The electron repulsion of cis-diphosphene from density matrices under an energy cap

cis-Diphosphene, HPPH, is a chain H–P–P–H with dihedral angle τ (0° is cis), with its middle bond along z, lying in the yz plane when planar. It has P–H = 1.43 Å, P–P = 2.05 Å, ∠HPP = 100° and τ = 0°. Ĥ is the Coulomb Hamiltonian of 8 electrons (24 more are frozen) in 8 orbitals: 6a₁² 6b₂² 7a₁² 2b₁² of Hartree–Fock (RHF) in cc-pVDZ, and the 4 virtual combinations closest to the STO-3G space. Its rounded integrals define a finite-basis problem, not the continuum one. Energies are in mEh, with totals counted from E(RHF) = −682.607 Eh. The Fock levels are 6a₁ −546 (60% on P), 6b₂ −400 (72% on P), 7a₁ −394 (100% on P), 2b₁ −350 (100% on P), 2a₂ 104 (100% on P), 8a₁ 365 (52% on P), 7b₂ 373 (99% on P) and 8b₂ 484 (59% on P). Percentages are uncertified weights of orbitals on sets of like atoms and, below, of vectors in excitations i → a of the RHF determinant (only the largest are listed).

ψ is the lowest of 480 ¹A₁ states (in C₂v), and A is the electron repulsion, Σ1/r_ij over pairs of the 8 active electrons (in Eh). Operators are projected on these states. Enclose ⟨A⟩ in ψ by semidefinite programs over the 334 elements of the one- and two-electron density matrices, given the electron number N, the spin S and an upper bound U on the energy. Bounds are rounded outwards. Widths are taken from the printed bounds; other table entries, intermediate steps and diagnostics use unrounded values.

On the ¹A₁ states, verified factorizations give A₋ = 7.66 ≤ A ≤ A₊ = 10.93. Every state has ⟨O†O⟩ ≥ 0 for O ~ aa (D), a†a† (Q) and a†a (G), and ⟨O†O + OO†⟩ ≥ 0 for aaa (T1) and a†aa (T2). For O ~ a†a that keep its spin and spatial symmetry, the eigenstate ψ also obeys 6 Brillouin equations ⟨[Ĥ, O]⟩ = 0 (B) and, being the lowest, stability, ⟨[O†, [Ĥ, O]]⟩ ≥ 0 (St). So ⟨A⟩ lies between the extremes of A over all density matrices that pass these tests and have ⟨Ĥ⟩ ≤ U; no gap is needed. With U = −60.17, from full CI, verified dual solutions give these intervals, whose widths are in units of 0.0941, the distance from RHF's 8.1155 to the uncertified true 8.0214:
conditions | largest block | seconds | energy ≥ | ⟨A⟩ | width
D and occupations ≤ 2 | 14 | 0.43 | −1651 | [5.19, 8.28] | 33
DQ | 14 | 0.54 | −564 | [6.18, 8.21] | 22
DQG | 20 | 1.2 | −68.0 | [7.94, 8.09] | 1.6
DQG + B | 20 | 1.2 | −68.0 | [7.979, 8.041] | 0.66
DQG + T1 + T2 | 144 | 27 | −60.41 | [8.008, 8.034] | 0.28
DQG + T1 + T2 + B | 144 | 26 | −60.41 | [8.0159, 8.0258] | 0.11

B removes 59% of the DQG width. It cannot raise the energy bound, since the relaxed set is closed under orbital rotations. T1 and T2 take the distance from that bound to U from 7.83 to 0.24, for which a square-root law predicts a width of 0.15×√(0.24/7.83) ≈ 0.026; it is 0.026. Keeping occupations between 0 and 2, DQG + B gives [7.963, 8.044] without D, [7.965, 8.043] without Q and [6.18, 8.07] without G.

On states of this N and S, with the squares O†O sorted by O's spin, the DQG certificates read, with rounded multipliers, A − 7.94 ⪰ 0.00409(U − Ĥ) + squares, whose mean in ψ includes 62% from singlet G, 18% from triplet G and 8.8% from singlet Q; and 8.09 − A ⪰ 0.00497(U − Ĥ) + squares, whose mean in ψ includes 61% from singlet G, 23% from triplet G and 5.7% from triplet D. DQG's extreme one-electron density matrices (uncertified) differ most in:
element | at the minimum | in ψ | at the maximum
6a₁–8a₁ | −0.081 | 0.0003 | 0.095
6b₂–7b₂ | −0.041 | 0.022 | 0.084
6b₂–8b₂ | 0.095 | 0.027 | −0.022
7a₁–8a₁ | 0.037 | 0.015 | −0.034
The minimum has |⟨[Ĥ, O]⟩| = 160 for the rotation of 6a₁ into 8a₁, and a violated doublet T2 condition, led by a†(2a₂) a(2b₁) a(2a₂). The maximum has |⟨[Ĥ, O]⟩| = 150 for the rotation of 6a₁ into 8a₁, and a violated doublet T2 condition, led by a†(2a₂) a(2a₂) a(2b₁).

Looser caps give these intervals, beside the extremes over genuine states under the same cap:
cap U | all ¹A₁ states (uncertified) | DQG | DQG + B | DQG + B + St
none | – | [7.64, 10.97] | [7.76, 10.97] | [7.78, 9.20]
0 (RHF) | [7.85, 8.24] | [7.83, 8.25] | [7.93, 8.12] | [7.93, 8.12]
−57.4 (CISD) | [7.980, 8.065] | [7.93, 8.10] | [7.975, 8.046] | [7.975, 8.046]
−60.17 (full CI) | [8.0188, 8.0240] | [7.94, 8.09] | [7.979, 8.041] | [7.979, 8.041]

Under the RHF and CISD caps, DQG + B gives a narrower interval than perfect knowledge of which density matrices belong to states would. With no cap, B and St leave 43% of DQG's interval, and B alone 96%. The RHF value, 8.11548, is first excluded by DQG, and DQG + T1 + T2 + B proves that correlation in this space lowers ⟨A⟩ by 0.0896 to 0.0996 Eh.